What an optimal P, Q and G certificate looks like

Example 1: ScNH₃⁺ (triplet), in 6-31G*

ScNH₃⁺. Its nuclei are fixed at these points, in Å:
Sc 0 −0.756 0
N 0 1.474 0
H3 0.473 1.856 0.819
H4 0.473 1.856 −0.819
H5 −0.946 1.856 0
We keep 10 electrons in 44 localized ROHF/6-31G* orbitals of the triplet, and freeze 20 core electrons. Filled in Hartree–Fock: 1 = sp(N), 2 = σ(N–H3), 3 = σ(N–H4), 4 = σ(N–H5). Half filled: 5 = s(Sc), 6 = dxy(Sc). Empty: 7 = d(Sc), 8 = dxz(Sc), 9 = dyz(Sc), 10 = d′(Sc), 11 = σ*(N–H3), 12 = σ*(N–H4), 13 = σ*(N–H5). Outer (empty, and beyond the valence shells): 14–32 = s, px, py, pz, px′, py′, pz′, dxy, dyz, dz², dxz, dx²−y², f−3, f−2, f−1, f+0, f+1, f+2, f+3 on Sc; 33–41 = s, px, py, pz, dxy, dyz, dz², dxz, dx²−y² on N; 42 = s on H3; 43 = s on H4; 44 = s on H5.

H is the Hamiltonian in these orbitals, defined by its integrals rounded to doubles, and E₀ is its lowest triplet energy, in this finite basis and not the continuum. Energies are in millihartree, measured from the Hartree–Fock energy, rounded to −815.71329 hartree. Hartree–Fock means the solution that our iterations reach, which need not be the lowest. Bounds are proved, rounding errors included, and other numbers are only computed. The bounds are rounded outwards, and the windows between them come from the printed numbers. A solve can stop short of its optimum, usually by under 0.1 millihartree, so two solves of the same program can differ slightly.

A lower bound L comes from a semidefinite program that writes H − L as a sum of squares, plus terms that vanish at this electron number and spin. The P, Q and G conditions supply the squares O†O in which O is a sum of terms a_p a_q (P), of terms a†_p a†_q (Q), or of terms a†_p a_q and a constant (G). We take the state with S_z = S.

An upper bound comes from a trial state, for which we try two or more choices of orbitals and starting point, suggested by a rough solve of a larger program that also has squares of cubic operators, and keep the most promising. Apart from the bound, we compute the state's second-order perturbation correction, from a random sample of its terms if there are too many to sum.

A selected-CI trial state of about 500,000 determinants in natural orbitals gives E₀ ≤ −195.6, and second-order perturbation theory would lower its energy by 1.4. P, Q and G give E₀ ≥ −248.7, so the window between the bounds is 53.1 wide.

Each condition splits into blocks by the spin of O. Orbitals are numbered as above, with their spins. Every term of G has its Hartree–Fock mean subtracted. A block's weight is the sum of its squared coefficients, its rank counts its orthogonal squares that weigh over 1 millihartree, and its slack is the mean of its squares in the trial state. The slacks add up to the window, apart from rounding.
block | rank | weight | slack
same-spin P | 1379 | 180000 | 6.41
opposite-spin P | 1507 | 190000 | 11.97
same-spin Q | 0 | under 1 | 0.00
opposite-spin Q | 9 | 1000 | 1.97
spin-conserving G | 375 | 69000 | 26.67
spin-flip G | 270 | 19000 | 5.90

Let Z be a block's Gram matrix, so that its squares sum to Σ Z_AB A†B over its terms A and B. A term's weight is Z_AA. Completing the square on A splits off Z_AA O†O, with O = Σ_B (Z_AB/Z_AA) B. The bound is tight only if O nearly annihilates the ground state. If Hartree–Fock dominates that state, O is built mostly of terms that annihilate Hartree–Fock, and uses the other terms X to cancel what correlation leaves. If X is nearly orthogonal to the rest of those, its best coefficient is about −Σ_B c_B ⟨X†B⟩/⟨X†X⟩, where the c_B are the coefficients of the terms that annihilate Hartree–Fock. Below, means are in the trial state, in thousandths.

Same-spin P. Here are some of its heaviest terms.
term | orbitals | weight
a30↑ a5↑ | outer f+1(Sc) and s(Sc) | 1000
a32↓ a1↓ | outer f+3(Sc) and sp(N) | 960
a29↑ a5↑ | outer f+0(Sc) and s(Sc) | 940
a31↑ a5↑ | outer f+2(Sc) and s(Sc) | 850
a27↑ a5↑ | outer f−2(Sc) and s(Sc) | 840
a32↑ a5↑ | outer f+3(Sc) and s(Sc) | 810
a26↓ a1↓ | outer f−3(Sc) and sp(N) | 800
a27↑ a8↑ | outer f−2(Sc) and dxz(Sc) | 800

Complete the square on a30↑ a5↑. Its largest terms are these.
term B | orbitals | coefficient | ⟨B†B⟩
a30↑ a5↑ | outer f+1(Sc) and s(Sc) | 1.00 | 0.0077
a32↑ a7↑ | outer f+3(Sc) and d(Sc) | 0.12 | under 0.001
a31↑ a8↑ | outer f+2(Sc) and dxz(Sc) | 0.11 | under 0.001
a30↑ a1↑ | outer f+1(Sc) and sp(N) | 0.10 | 0.017
a29↑ a8↑ | outer f+0(Sc) and dxz(Sc) | 0.09 | under 0.001
a20↑ a8↑ | outer pz′(Sc) and dxz(Sc) | −0.09 | under 0.001
a17↑ a8↑ | outer pz(Sc) and dxz(Sc) | 0.08 | 0.12
With only the terms that annihilate Hartree–Fock, ⟨O†O⟩ would be 0.00. With all its terms it is 0.00.

Complete the square on a32↓ a1↓. Its largest terms are these.
term B | orbitals | coefficient | ⟨B†B⟩
a32↓ a1↓ | outer f+3(Sc) and sp(N) | 1.00 | 0.0057
a30↓ a1↓ | outer f+1(Sc) and sp(N) | 0.18 | under 0.001
a26↓ a4↓ | outer f−3(Sc) and σ(N–H5) | −0.17 | 0.020
a26↓ a3↓ | outer f−3(Sc) and σ(N–H4) | 0.07 | 0.021
a26↓ a2↓ | outer f−3(Sc) and σ(N–H3) | 0.07 | 0.021
a28↓ a4↓ | outer f−1(Sc) and σ(N–H5) | −0.06 | 0.013
With only the terms that annihilate Hartree–Fock, ⟨O†O⟩ would be 0.00. With all its terms it is 0.00.

Opposite-spin P. Here are some of its heaviest terms.
term | orbitals | weight
a32↑ a32↓ | outer f+3(Sc) | 540
a26↑ a26↓ | outer f−3(Sc) | 510
a28↑ a28↓ | outer f−1(Sc) | 510
a27↑ a27↓ | outer f−2(Sc) | 500
a32↑ a26↓ | outer f+3(Sc) and outer f−3(Sc) | 490
a27↑ a26↓ | outer f−2(Sc) and outer f−3(Sc) | 480
a27↑ a28↓ | outer f−2(Sc) and outer f−1(Sc) | 470
a27↑ a31↓ | outer f−2(Sc) and outer f+2(Sc) | 460

Complete the square on a32↑ a32↓. Its largest terms are these.
term B | orbitals | coefficient | ⟨B†B⟩
a32↑ a32↓ | outer f+3(Sc) | 1.00 | under 0.001
a6↑ a6↓ | dxy(Sc) | 0.13 | 0.23
a10↑ a10↓ | d′(Sc) | 0.12 | 0.38
a31↑ a31↓ | outer f+2(Sc) | 0.08 | under 0.001
a26↑ a26↓ | outer f−3(Sc) | 0.06 | under 0.001
a27↑ a27↓ | outer f−2(Sc) | 0.06 | under 0.001
a7↑ a7↓ | d(Sc) | 0.05 | 0.0029
a32↑ a6↓ | outer f+3(Sc) and dxy(Sc) | 0.05 | under 0.001
With only the terms that annihilate Hartree–Fock, ⟨O†O⟩ would be 0.01. With all its terms it is 0.01.

Complete the square on a27↑ a26↓. Its largest terms are these.
term B | orbitals | coefficient | ⟨B†B⟩
a27↑ a26↓ | outer f−2(Sc) and outer f−3(Sc) | 1.00 | under 0.001
a9↑ a6↓ | dyz(Sc) and dxy(Sc) | 0.09 | 0.0042
a8↑ a10↓ | dxz(Sc) and d′(Sc) | 0.08 | 0.0028
a26↑ a27↓ | outer f−3(Sc) and outer f−2(Sc) | 0.06 | under 0.001
a27↑ a10↓ | outer f−2(Sc) and d′(Sc) | −0.06 | under 0.001
With only the terms that annihilate Hartree–Fock, ⟨O†O⟩ would be 0.00. With all its terms it is 0.00.

Opposite-spin Q. Here are some of its heaviest terms.
term | orbitals | weight
a†3↑ a†3↓ | σ(N–H4) | 240
a†1↑ a†1↓ | sp(N) | 140
a†3↑ a†1↓ | σ(N–H4) and sp(N) | 17
a†4↑ a†1↓ | σ(N–H5) and sp(N) | 17
a†1↑ a†2↓ | sp(N) and σ(N–H3) | 14
a†1↑ a†4↓ | sp(N) and σ(N–H5) | 14

Complete the square on a†3↑ a†3↓. The largest term of O that doesn't annihilate Hartree–Fock is X = a†12↑ a†12↓, for σ*(N–H4), with ⟨X†X⟩ = 983. The largest that do are these.
term B | orbitals | coefficient | ⟨B†B⟩ | ⟨X†B⟩
a†3↑ a†3↓ | σ(N–H4) | 1.00 | 8.6 | −75
a†1↑ a†1↓ | sp(N) | 0.18 | 7.5 | −15
a†4↑ a†4↓ | σ(N–H5) | 0.14 | 8.6 | −8
a†2↑ a†2↓ | σ(N–H3) | 0.14 | 8.6 | −8
These suggest −(−1.00·75 − 0.18·15 − 0.14·8 − 0.14·8)/983 = 0.081 for the coefficient of X, and the certificate has 0.097.
With only the terms that annihilate Hartree–Fock, ⟨O†O⟩ would be 11.3. With all its terms it is 2.1.

Spin-conserving G. Here are some of its heaviest terms.
term | orbitals | weight
a†1↓ a32↓ | outer f+3(Sc) → sp(N) | 950
a†5↑ a30↑ | outer f+1(Sc) → s(Sc) | 850
a†1↓ a26↓ | outer f−3(Sc) → sp(N) | 800
a†1↓ a28↓ | outer f−1(Sc) → sp(N) | 760
a†5↑ a29↑ | outer f+0(Sc) → s(Sc) | 730
a†1↓ a31↓ | outer f+2(Sc) → sp(N) | 730
a†5↑ a31↑ | outer f+2(Sc) → s(Sc) | 620
a†5↑ a26↑ | outer f−3(Sc) → s(Sc) | 570

Complete the square on a†1↓ a32↓. The largest term of O that doesn't annihilate Hartree–Fock is X = a†26↑ a6↑, for dxy(Sc) → outer f−3(Sc), with ⟨X†X⟩ = 996. The largest that do are these.
term B | orbitals | coefficient | ⟨B†B⟩ | ⟨X†B⟩
a†1↓ a32↓ | outer f+3(Sc) → sp(N) | 1.00 | 0.016 | 2
a†4↓ a26↓ | outer f−3(Sc) → σ(N–H5) | 0.17 | 0.0028 | 0
a†1↑ a32↑ | outer f+3(Sc) → sp(N) | 0.17 | 0.052 | 4
a†1↓ a30↓ | outer f+1(Sc) → sp(N) | 0.17 | 0.0010 | 0
a†3↓ a27↓ | outer f−2(Sc) → σ(N–H4) | 0.12 | under 0.001 | 0
a†2↓ a27↓ | outer f−2(Sc) → σ(N–H3) | −0.12 | under 0.001 | 0
a†3↓ a26↓ | outer f−3(Sc) → σ(N–H4) | −0.10 | 0.0022 | 0
These suggest −(1.00·2 + 0.17·4)/996 = −0.003 for the coefficient of X, and the certificate has −0.007.
With only the terms that annihilate Hartree–Fock, ⟨O†O⟩ would be 0.05. With all its terms it is 0.02.

Complete the square on a†1↓ a31↓. The largest term of O that doesn't annihilate Hartree–Fock is X = a†27↑ a6↑, for dxy(Sc) → outer f−2(Sc), with ⟨X†X⟩ = 996. The largest that do are these.
term B | orbitals | coefficient | ⟨B†B⟩ | ⟨X†B⟩
a†1↓ a31↓ | outer f+2(Sc) → sp(N) | 1.00 | 0.0085 | 1
a†1↓ a29↓ | outer f+0(Sc) → sp(N) | 0.41 | 0.0051 | 1
a†4↓ a27↓ | outer f−2(Sc) → σ(N–H5) | 0.16 | under 0.001 | 0
a†1↑ a31↑ | outer f+2(Sc) → sp(N) | 0.16 | 0.0092 | 1
a†2↓ a28↓ | outer f−1(Sc) → σ(N–H3) | −0.15 | 0.0018 | 0
a†3↓ a28↓ | outer f−1(Sc) → σ(N–H4) | 0.15 | 0.0018 | 0
These suggest −(1.00·1 + 0.41·1 + 0.16·1)/996 = −0.002 for the coefficient of X, and the certificate has −0.006.
With only the terms that annihilate Hartree–Fock, ⟨O†O⟩ would be 0.04. With all its terms it is 0.02.

Spin-flip G. Here are some of its heaviest terms.
term | orbitals | weight
a†3↑ a43↓ | outer s(H4) → σ(N–H4) | 260
a†4↑ a44↓ | outer s(H5) → σ(N–H5) | 260
a†1↑ a26↓ | outer f−3(Sc) → sp(N) | 210
a†1↑ a28↓ | outer f−1(Sc) → sp(N) | 210
a†4↓ a44↑ | outer s(H5) → σ(N–H5) | 200
a†5↑ a27↓ | outer f−2(Sc) → s(Sc) | 180
a†5↑ a28↓ | outer f−1(Sc) → s(Sc) | 180
a†5↑ a26↓ | outer f−3(Sc) → s(Sc) | 170

Complete the square on a†3↑ a43↓. The largest term of O that doesn't annihilate Hartree–Fock is X = a†12↑ a3↓, for σ(N–H4) → σ*(N–H4), with ⟨X†X⟩ = 979. The largest that do are these.
term B | orbitals | coefficient | ⟨B†B⟩ | ⟨X†B⟩
a†3↑ a43↓ | outer s(H4) → σ(N–H4) | 1.00 | 0.58 | 9
a†3↑ a12↓ | σ*(N–H4) → σ(N–H4) | 0.35 | 6.8 | 75
a†12↑ a43↓ | outer s(H4) → σ*(N–H4) | 0.22 | 0.75 | 1
a†3↑ a40↓ | outer dxz(N) → σ(N–H4) | −0.18 | 0.42 | −3
a†3↑ a33↓ | outer s(N) → σ(N–H4) | 0.15 | 0.24 | −5
These suggest −(1.00·9 + 0.35·75 + 0.22·1 + 0.18·3 − 0.15·5)/979 = −0.036 for the coefficient of X, and the certificate has −0.041.
With only the terms that annihilate Hartree–Fock, ⟨O†O⟩ would be 1.9. With all its terms it is 0.20.

Complete the square on a†5↑ a28↓. Its largest terms are these.
term B | orbitals | coefficient | ⟨B†B⟩
a†5↑ a28↓ | outer f−1(Sc) → s(Sc) | 1.00 | 0.0013
a†1↑ a28↓ | outer f−1(Sc) → sp(N) | −0.52 | 0.0051
a†1↑ a26↓ | outer f−3(Sc) → sp(N) | −0.31 | 0.0081
a†5↑ a23↓ | outer dz²(Sc) → s(Sc) | −0.18 | 0.0049
a†1↑ a23↓ | outer dz²(Sc) → sp(N) | −0.15 | 0.014
a†5↑ a25↓ | outer dx²−y²(Sc) → s(Sc) | 0.12 | 0.0040
a†6↑ a32↓ | outer f+3(Sc) → dxy(Sc) | −0.11 | 0.0077
a†3↑ a31↓ | outer f+2(Sc) → σ(N–H4) | 0.08 | under 0.001
With only the terms that annihilate Hartree–Fock, ⟨O†O⟩ would be 0.01. With all its terms it is 0.00.

Example 2: CuNH with its Cu–N bond stretched to 2.10 Å (doublet), in cc-pVDZ

The definitions and methods carry over from above, with every symbol now referring to this example.

CuNH, with its Cu–N bond stretched from 1.61 to 2.10 Å. Its nuclei are fixed at these points, in Å:
Cu 0 0 0.482
N 0 0 −1.618
H 0 0 −2.638
We keep 17 electrons in 52 localized ROHF/cc-pVDZ orbitals of the doublet, and freeze 20 core electrons. Filled in Hartree–Fock: 1 = dxy(Cu), 2 = dx²−y²(Cu), 3 = dxz(Cu), 4 = dyz(Cu), 5 = dz²(Cu), 6 = s(N), 7 = py(N), 8 = σ(N–H). Half filled: 9 = px(N). Empty: 10 = s(Cu), 11 = σ*(N–H). Outer (empty, and beyond the valence shells): 12–39 = s, s′, px, py, pz, px′, py′, pz′, px′′, py′′, pz′′, dxy, dyz, dz², dxz, dx²−y², dxy′, dyz′, dz²′, dxz′, dx²−y²′, f−3, f−2, f−1, f+0, f+1, f+2, f+3 on Cu; 40–48 = s, px, py, pz, dxy, dyz, dz², dxz, dx²−y² on N; 49–52 = s, px, py, pz on H.

H is the Hamiltonian in these orbitals, defined by its integrals rounded to doubles, and E₀ is its lowest doublet energy, in this finite basis and not the continuum. Energies are in millihartree, measured from the Hartree–Fock energy, rounded to −1693.89974 hartree.

A selected-CI trial state of about 500,000 determinants in localized orbitals gives E₀ ≤ −539.9, and second-order perturbation theory would lower its energy by 19.8. P, Q and G give E₀ ≥ −703.7, so the window between the bounds is 163.8 wide.

block | rank | weight | slack
same-spin P | 1602 | 160000 | 14.72
opposite-spin P | 1762 | 160000 | 31.98
same-spin Q | 24 | 500 | 0.63
opposite-spin Q | 41 | 2600 | 7.55
spin-conserving G | 557 | 130000 | 95.10
spin-flip G | 428 | 42000 | 13.71

Same-spin P. Here are some of its heaviest terms.
term | orbitals | weight
a39↓ a1↓ | outer f+3(Cu) and dxy(Cu) | 1000
a33↑ a1↑ | outer f−3(Cu) and dxy(Cu) | 1000
a35↑ a4↑ | outer f−1(Cu) and dyz(Cu) | 1000
a37↓ a3↓ | outer f+1(Cu) and dxz(Cu) | 980
a35↓ a4↓ | outer f−1(Cu) and dyz(Cu) | 980
a36↑ a5↑ | outer f+0(Cu) and dz²(Cu) | 960
a36↓ a5↓ | outer f+0(Cu) and dz²(Cu) | 950
a52↓ a8↓ | outer pz(H) and σ(N–H) | 890

Complete the square on a39↓ a1↓. Its largest terms are these.
term B | orbitals | coefficient | ⟨B†B⟩
a39↓ a1↓ | outer f+3(Cu) and dxy(Cu) | 1.00 | 0.58
a33↓ a2↓ | outer f−3(Cu) and dx²−y²(Cu) | 0.95 | 0.58
a35↓ a5↓ | outer f−1(Cu) and dz²(Cu) | −0.08 | 0.72
a39↓ a23↓ | outer f+3(Cu) and outer dxy(Cu) | 0.05 | 0.0045
a33↓ a27↓ | outer f−3(Cu) and outer dx²−y²(Cu) | 0.05 | 0.0045
a36↓ a4↓ | outer f+0(Cu) and dyz(Cu) | −0.05 | 1.0
a33↓ a5↓ | outer f−3(Cu) and dz²(Cu) | 0.03 | 1.3
With only the terms that annihilate Hartree–Fock, ⟨O†O⟩ would be 0.07. With all its terms it is 0.07.

Complete the square on a35↑ a4↑. Its largest terms are these.
term B | orbitals | coefficient | ⟨B†B⟩
a35↑ a4↑ | outer f−1(Cu) and dyz(Cu) | 1.00 | 0.53
a36↑ a5↑ | outer f+0(Cu) and dz²(Cu) | −0.65 | 0.45
a38↑ a5↑ | outer f+2(Cu) and dz²(Cu) | −0.54 | 1.3
a36↑ a2↑ | outer f+0(Cu) and dx²−y²(Cu) | −0.38 | 1.3
a34↑ a1↑ | outer f−2(Cu) and dxy(Cu) | −0.13 | 0.84
With only the terms that annihilate Hartree–Fock, ⟨O†O⟩ would be 0.08. With all its terms it is 0.08.

Opposite-spin P. Here are some of its heaviest terms.
term | orbitals | weight
a52↑ a8↓ | outer pz(H) and σ(N–H) | 630
a52↑ a52↓ | outer pz(H) | 590
a39↑ a1↓ | outer f+3(Cu) and dxy(Cu) | 550
a8↑ a52↓ | σ(N–H) and outer pz(H) | 550
a4↑ a35↓ | dyz(Cu) and outer f−1(Cu) | 540
a37↑ a3↓ | outer f+1(Cu) and dxz(Cu) | 520
a35↑ a4↓ | outer f−1(Cu) and dyz(Cu) | 520
a5↑ a36↓ | dz²(Cu) and outer f+0(Cu) | 520

Complete the square on a52↑ a8↓. The largest term of O that doesn't annihilate Hartree–Fock is X = a8↑ a8↓, for σ(N–H), with ⟨X†X⟩ = 974. The largest that do are these.
term B | orbitals | coefficient | ⟨B†B⟩ | ⟨X†B⟩
a52↑ a8↓ | outer pz(H) and σ(N–H) | 1.00 | 0.12 | −3
a8↑ a52↓ | σ(N–H) and outer pz(H) | −0.46 | 0.11 | −3
a52↑ a11↓ | outer pz(H) and σ*(N–H) | −0.16 | 0.024 | −1
a11↑ a52↓ | σ*(N–H) and outer pz(H) | −0.15 | 0.023 | −1
a8↑ a49↓ | σ(N–H) and outer s(H) | 0.13 | 0.33 | 0
a8↑ a11↓ | σ(N–H) and σ*(N–H) | 0.11 | 5.0 | −9
a46↑ a8↓ | outer dz²(N) and σ(N–H) | −0.11 | 1.5 | −3
These suggest −(−1.00·3 + 0.46·3 + 0.16·1 + 0.15·1 − 0.11·9 + 0.11·3)/974 = 0.002 for the coefficient of X, and the certificate has 0.013.
With only the terms that annihilate Hartree–Fock, ⟨O†O⟩ would be 0.18. With all its terms it is 0.06.

Complete the square on a39↑ a1↓. Its largest terms are these.
term B | orbitals | coefficient | ⟨B†B⟩
a39↑ a1↓ | outer f+3(Cu) and dxy(Cu) | 1.00 | 1.2
a2↑ a33↓ | dx²−y²(Cu) and outer f−3(Cu) | −0.95 | 1.2
a1↑ a39↓ | dxy(Cu) and outer f+3(Cu) | −0.88 | 1.2
a33↑ a2↓ | outer f−3(Cu) and dx²−y²(Cu) | 0.83 | 1.2
a35↑ a5↓ | outer f−1(Cu) and dz²(Cu) | −0.13 | 1.2
a4↑ a36↓ | dyz(Cu) and outer f+0(Cu) | 0.09 | 1.2
a39↑ a23↓ | outer f+3(Cu) and outer dxy(Cu) | 0.06 | 0.0075
a4↑ a38↓ | dyz(Cu) and outer f+2(Cu) | 0.06 | 1.2
With only the terms that annihilate Hartree–Fock, ⟨O†O⟩ would be 0.15. With all its terms it is 0.15.

Same-spin Q. Here are some of its heaviest terms.
term | orbitals | weight
a†2↑ a†1↑ | dx²−y²(Cu) and dxy(Cu) | 53
a†2↓ a†1↓ | dx²−y²(Cu) and dxy(Cu) | 52
a†5↓ a†4↓ | dz²(Cu) and dyz(Cu) | 49
a†5↑ a†4↑ | dz²(Cu) and dyz(Cu) | 48
a†5↓ a†3↓ | dz²(Cu) and dxz(Cu) | 45
a†5↑ a†3↑ | dz²(Cu) and dxz(Cu) | 44
a†4↓ a†3↓ | dyz(Cu) and dxz(Cu) | 20
a†4↑ a†3↑ | dyz(Cu) and dxz(Cu) | 18

Complete the square on a†2↑ a†1↑. The largest term of O that doesn't annihilate Hartree–Fock is X = a†27↑ a†23↑, for outer dx²−y²(Cu) and outer dxy(Cu), with ⟨X†X⟩ = 985. The largest that do are these.
term B | orbitals | coefficient | ⟨B†B⟩ | ⟨X†B⟩
a†2↑ a†1↑ | dx²−y²(Cu) and dxy(Cu) | 1.00 | 1.5 | −28
a†4↑ a†3↑ | dyz(Cu) and dxz(Cu) | −0.51 | 0.91 | 3
a†9↑ a†4↑ | px(N) and dyz(Cu) | 0.04 | 0.23 | 0
a†27↑ a†1↑ | outer dx²−y²(Cu) and dxy(Cu) | −0.04 | 10.5 | −6
a†23↑ a†2↑ | outer dxy(Cu) and dx²−y²(Cu) | 0.04 | 10.5 | 6
These suggest −(−1.00·28 − 0.51·3 + 0.04·6 + 0.04·6)/985 = 0.029 for the coefficient of X, and the certificate has 0.035.
With only the terms that annihilate Hartree–Fock, ⟨O†O⟩ would be 2.0. With all its terms it is 0.79.

Opposite-spin Q. Here are some of its heaviest terms.
term | orbitals | weight
a†5↑ a†5↓ | dz²(Cu) | 140
a†4↑ a†4↓ | dyz(Cu) | 140
a†8↑ a†8↓ | σ(N–H) | 130
a†1↑ a†1↓ | dxy(Cu) | 130
a†5↑ a†4↓ | dz²(Cu) and dyz(Cu) | 85
a†5↑ a†3↓ | dz²(Cu) and dxz(Cu) | 82
a†4↑ a†5↓ | dyz(Cu) and dz²(Cu) | 81
a†1↑ a†2↓ | dxy(Cu) and dx²−y²(Cu) | 79

Complete the square on a†5↑ a†5↓. The largest term of O that doesn't annihilate Hartree–Fock is X = a†25↑ a†25↓, for outer dz²(Cu), with ⟨X†X⟩ = 987. The largest that do are these.
term B | orbitals | coefficient | ⟨B†B⟩ | ⟨X†B⟩
a†5↑ a†5↓ | dz²(Cu) | 1.00 | 2.8 | −33
a†2↑ a†2↓ | dx²−y²(Cu) | 0.26 | 2.5 | −4
a†1↑ a†1↓ | dxy(Cu) | 0.26 | 2.5 | −4
a†3↑ a†3↓ | dxz(Cu) | 0.18 | 2.4 | −2
a†4↑ a†4↓ | dyz(Cu) | 0.17 | 2.5 | −2
a†25↑ a†5↓ | outer dz²(Cu) and dz²(Cu) | −0.09 | 11.6 | −5
a†5↑ a†25↓ | dz²(Cu) and outer dz²(Cu) | −0.08 | 11.3 | −5
a†10↑ a†5↓ | s(Cu) and dz²(Cu) | 0.08 | 12.5 | 1
These suggest −(−1.00·33 − 0.26·4 − 0.26·4 − 0.18·2 − 0.17·2 + 0.09·5 + 0.08·5 + 0.08·1)/987 = 0.035 for the coefficient of X, and the certificate has 0.052.
With only the terms that annihilate Hartree–Fock, ⟨O†O⟩ would be 5.1. With all its terms it is 4.7.

Spin-conserving G. Here are some of its heaviest terms.
term | orbitals | weight
a†1↓ a39↓ | outer f+3(Cu) → dxy(Cu) | 1100
a†1↑ a39↑ | outer f+3(Cu) → dxy(Cu) | 1100
a†4↑ a35↑ | outer f−1(Cu) → dyz(Cu) | 1100
a†3↓ a37↓ | outer f+1(Cu) → dxz(Cu) | 1000
a†5↓ a36↓ | outer f+0(Cu) → dz²(Cu) | 1000
a†8↓ a52↓ | outer pz(H) → σ(N–H) | 950
a†5↑ a35↑ | outer f−1(Cu) → dz²(Cu) | 900
a†8↑ a52↑ | outer pz(H) → σ(N–H) | 890

Complete the square on a†1↓ a39↓. The largest term of O that doesn't annihilate Hartree–Fock is X = a†39↑ a1↑, for dxy(Cu) → outer f+3(Cu), with ⟨X†X⟩ = 988. The largest that do are these.
term B | orbitals | coefficient | ⟨B†B⟩ | ⟨X†B⟩
a†1↓ a39↓ | outer f+3(Cu) → dxy(Cu) | 1.00 | 0.85 | −11
a†2↓ a33↓ | outer f−3(Cu) → dx²−y²(Cu) | −1.00 | 0.85 | 8
a†1↑ a39↑ | outer f+3(Cu) → dxy(Cu) | 0.57 | 0.85 | 0
a†2↑ a33↑ | outer f−3(Cu) → dx²−y²(Cu) | −0.57 | 0.85 | 16
a†3↓ a34↓ | outer f−2(Cu) → dxz(Cu) | −0.50 | 0.58 | 7
a†4↓ a38↓ | outer f+2(Cu) → dyz(Cu) | 0.50 | 0.58 | −7
a†5↓ a35↓ | outer f−1(Cu) → dz²(Cu) | −0.34 | 0.69 | 8
These suggest −(−1.00·11 − 1.00·8 − 0.57·16 − 0.50·7 − 0.50·7 − 0.34·8)/988 = 0.038 for the coefficient of X, and the certificate has 0.051.
With only the terms that annihilate Hartree–Fock, ⟨O†O⟩ would be 18.5. With all its terms it is 1.1.

Complete the square on a†4↑ a35↑. The largest term of O that doesn't annihilate Hartree–Fock is X = a†36↓ a5↓, for dz²(Cu) → outer f+0(Cu), with ⟨X†X⟩ = 986. The largest that do are these.
term B | orbitals | coefficient | ⟨B†B⟩ | ⟨X†B⟩
a†4↑ a35↑ | outer f−1(Cu) → dyz(Cu) | 1.00 | 0.89 | −10
a†5↑ a36↑ | outer f+0(Cu) → dz²(Cu) | 0.85 | 0.97 | −13
a†4↓ a35↓ | outer f−1(Cu) → dyz(Cu) | 0.58 | 0.88 | −13
a†3↑ a37↑ | outer f+1(Cu) → dxz(Cu) | 0.55 | 0.88 | −10
a†1↑ a34↑ | outer f−2(Cu) → dxy(Cu) | 0.54 | 0.58 | −7
a†2↑ a38↑ | outer f+2(Cu) → dx²−y²(Cu) | 0.53 | 0.58 | −7
These suggest −(−1.00·10 − 0.85·13 − 0.58·13 − 0.55·10 − 0.54·7 − 0.53·7)/986 = 0.042 for the coefficient of X, and the certificate has 0.058.
With only the terms that annihilate Hartree–Fock, ⟨O†O⟩ would be 20.6. With all its terms it is 1.2.

Spin-flip G. Here are some of its heaviest terms.
term | orbitals | weight
a†8↓ a52↑ | outer pz(H) → σ(N–H) | 490
a†1↓ a39↑ | outer f+3(Cu) → dxy(Cu) | 460
a†4↑ a35↓ | outer f−1(Cu) → dyz(Cu) | 440
a†3↓ a37↑ | outer f+1(Cu) → dxz(Cu) | 420
a†4↓ a35↑ | outer f−1(Cu) → dyz(Cu) | 420
a†5↑ a36↓ | outer f+0(Cu) → dz²(Cu) | 410
a†5↓ a36↑ | outer f+0(Cu) → dz²(Cu) | 410
a†8↑ a52↓ | outer pz(H) → σ(N–H) | 400

Complete the square on a†8↓ a52↑. The largest term of O that doesn't annihilate Hartree–Fock is X = a†52↓ a8↑, for σ(N–H) → outer pz(H), with ⟨X†X⟩ = 983. The largest that do are these.
term B | orbitals | coefficient | ⟨B†B⟩ | ⟨X†B⟩
a†8↓ a52↑ | outer pz(H) → σ(N–H) | 1.00 | 0.23 | 10
a†6↓ a46↑ | outer dz²(N) → s(N) | 0.16 | 0.63 | 0
a†8↓ a43↑ | outer pz(N) → σ(N–H) | 0.12 | 0.38 | 2
a†8↓ a16↑ | outer pz(Cu) → σ(N–H) | 0.11 | 0.17 | 0
a†8↓ a46↑ | outer dz²(N) → σ(N–H) | −0.08 | 0.39 | 5
These suggest −(1.00·10 + 0.12·2 − 0.08·5)/983 = −0.010 for the coefficient of X, and the certificate has −0.013.
With only the terms that annihilate Hartree–Fock, ⟨O†O⟩ would be 0.27. With all its terms it is 0.07.

Complete the square on a†4↓ a35↑. The largest term of O that doesn't annihilate Hartree–Fock is X = a†36↓ a5↑, for dz²(Cu) → outer f+0(Cu), with ⟨X†X⟩ = 986. The largest that do are these.
term B | orbitals | coefficient | ⟨B†B⟩ | ⟨X†B⟩
a†4↓ a35↑ | outer f−1(Cu) → dyz(Cu) | 1.00 | 0.23 | −4
a†5↓ a36↑ | outer f+0(Cu) → dz²(Cu) | 0.83 | 0.23 | 13
a†1↓ a34↑ | outer f−2(Cu) → dxy(Cu) | 0.53 | 0.19 | 1
a†2↓ a38↑ | outer f+2(Cu) → dx²−y²(Cu) | 0.52 | 0.19 | 1
a†3↓ a37↑ | outer f+1(Cu) → dxz(Cu) | 0.50 | 0.23 | −4
a†5↓ a38↑ | outer f+2(Cu) → dz²(Cu) | 0.35 | 0.16 | 0
These suggest −(−1.00·4 + 0.83·13 + 0.53·1 + 0.52·1 − 0.50·4)/986 = −0.006 for the coefficient of X, and the certificate has −0.014.
With only the terms that annihilate Hartree–Fock, ⟨O†O⟩ would be 0.23. With all its terms it is 0.29.